How a Zeeman field on O6 polarizes the rest of 2-aminooxazole

2-Aminooxazole, C₃H₄N₂O, has the SMILES Nc1ncco1, whose order numbers its heavy atoms. It is held planar, with these (y, z) in Å: N1 (0.01, 1.96), C2 (0.09, 0.60), N3 (1.17, −0.13), C4 (0.66, −1.43), C5 (−0.69, −1.41), O6 (−1.08, −0.08), H on N1 (0.86, 2.50), H on N1 (−0.88, 2.42). The other hydrogens lie on the outer bisectors, with C–H = 1.09 Å. Ĥ is the Coulomb Hamiltonian of 8 π electrons (36 more are frozen) in 6 orbitals: π₁² π₂² π₃² π₄² of Hartree–Fock (RHF) in cc-pVDZ, and the 2 virtual π combinations closest to the STO-3G space. Its rounded integrals define a finite-basis problem, not the continuum one. Energies are in Eh, with totals counted from E(RHF) = −299.695 Eh. The Fock levels are π₁ −0.660 (50% on O6), π₂ −0.492 (55% on N1), π₃ −0.430 (36% on N3), π₄ −0.302 (37% on C5), π₅ 0.269 (36% on C2) and π₆ 0.345 (33% on C4). Percentages are uncertified weights of orbitals on atoms and, below, of vectors in excitations i → a of the RHF determinant (only the largest are listed).

ψ is the lowest of 105 ¹A′ states (in Cs), with energy E₀. Let O_b be the π spin S_z on atom b, in Löwdin-orthogonalized projections of the valence STO-3G functions. Adding −εO_a to Ĥ, where a is O6, changes ⟨O_b⟩ by εR_b to first order. Bound R_b, first when b is C5. Bounds are rounded outwards. Widths are taken from the printed bounds; other table entries, intermediate steps and diagnostics use unrounded values.

As an exception, the self-response's ratio to the uncoupled one comes from the printed numbers. Its range is rounded outwards.

R_b = 2⟨f|K⁻¹|g⟩, where K = Ĥ − E₀, and f and g are O_aψ and O_bψ, both triplets. An untimed diagonalization, then verified, supplies ψ and the gap in K ⪰ Δ for each symmetry in which f has a part:
symmetry | states | lowest state | Δ | f consists of | ‖f‖ | ‖g‖ | ⟨f, g⟩
³A′ | 105 | 76% π₄ → π₅ | 0.211 | 53% π₁ → π₅ and 23% π₂ → π₅ | 0.2362 | 0.398 | −0.0123

For any x and y, with residuals r = f − Kx and s = g − Ky, J = ⟨f, y⟩ + ⟨x, s⟩ is off by ⟨r|K⁻¹|s⟩. As ‖2K⁻¹ − 1/Δ‖ ≤ 1/Δ, R_b lies in 2J + (⟨r, s⟩ ± ‖r‖‖s‖)/Δ (Barnsley–Robinson). With x = y = 0 this is (−0.01226 ± 0.2362×0.3980)/0.211 ≈ [−0.51, 0.39]. Taking x = f/ω, with f's mean excitation energy ω = 0.473, and y likewise, gives 0.0138 + (−0.0002763 ± 0.05345×0.1885)/0.211 ≈ [−0.036, 0.061]. Later rows make J stationary in larger spaces: the span of O_cψ over all atoms c, or excitations of the determinant. Widths are relative to the uncertified R_b = 0.0249.
x and y | dimension | ms | 2J | centre shift | ± | R_b | relative width | R_a
x = y = 0 | 0 | 0.9 | 0 | −0.058 | 0.445 | [−0.51, 0.39] | 3610% | [0.00, 0.53]
x ∝ f, y ∝ g | 1 | 0.5 | 0.0138 | −0.0013 | 0.0477 | [−0.036, 0.061] | 390% | [0.235, 0.263]
span of all O_cψ | 5 | 0.8 | 0.0185 | 0.0082 | 0.0365 | [−0.010, 0.064] | 297% | [0.241, 0.262]
singles | 8 | 0.5 | 0.013 | 0.015 | 0.172 | [−0.15, 0.20] | 1410% | [0.22, 0.38]
up to doubles | 42 | 0.6 | 0.019 | 0.009 | 0.134 | [−0.11, 0.17] | 1120% | [0.23, 0.34]
up to triples | 90 | 0.5 | 0.02494 | −0.00024 | 0.0006 | [0.0241, 0.0254] | 5.2% | [0.2483, 0.2495]

The 5 vectors made from the correlated ψ give an interval 3.8 times narrower than the 42 excitations of the determinant.

For all atoms, beside the uncertified sum over uncoupled RHF orbitals:
b | bonds from O6 | ⟨f, g⟩ | uncoupled | x ∝ f, y ∝ g | span of all O_cψ | up to triples | first of all the trial spaces to fix the sign
O6 | 0 | 0.0558 | 0.124 | [0.235, 0.263] | [0.241, 0.262] | [0.2483, 0.2495] | x ∝ f, y ∝ g
C2 | 1 | −0.0265 | −0.049 | [−0.149, −0.070] | [−0.141, −0.084] | [−0.1115, −0.1093] | x ∝ f, y ∝ g
C5 | 1 | −0.0123 | −0.016 | [−0.036, 0.061] | [−0.010, 0.064] | [0.0241, 0.0254] | up to triples
N1 | 2 | −0.0041 | −0.014 | [−0.041, −0.020] | [−0.039, −0.027] | [−0.0330, −0.0318] | x ∝ f, y ∝ g
N3 | 2 | −0.0036 | −0.016 | [−0.053, 0.009] | [−0.042, 0.004] | [−0.0201, −0.0187] | up to triples
C4 | 2 | −0.0093 | −0.029 | [−0.143, −0.059] | [−0.145, −0.082] | [−0.11183, −0.11088] | x ∝ f, y ∝ g

Alternation of the sign with the number of bonds provably fails at C5, N1, N3 and C4. The uncoupled estimate has the wrong sign at C5. By the best bounds on R_a, the self-response is 2.00 to 2.02 times the uncoupled one.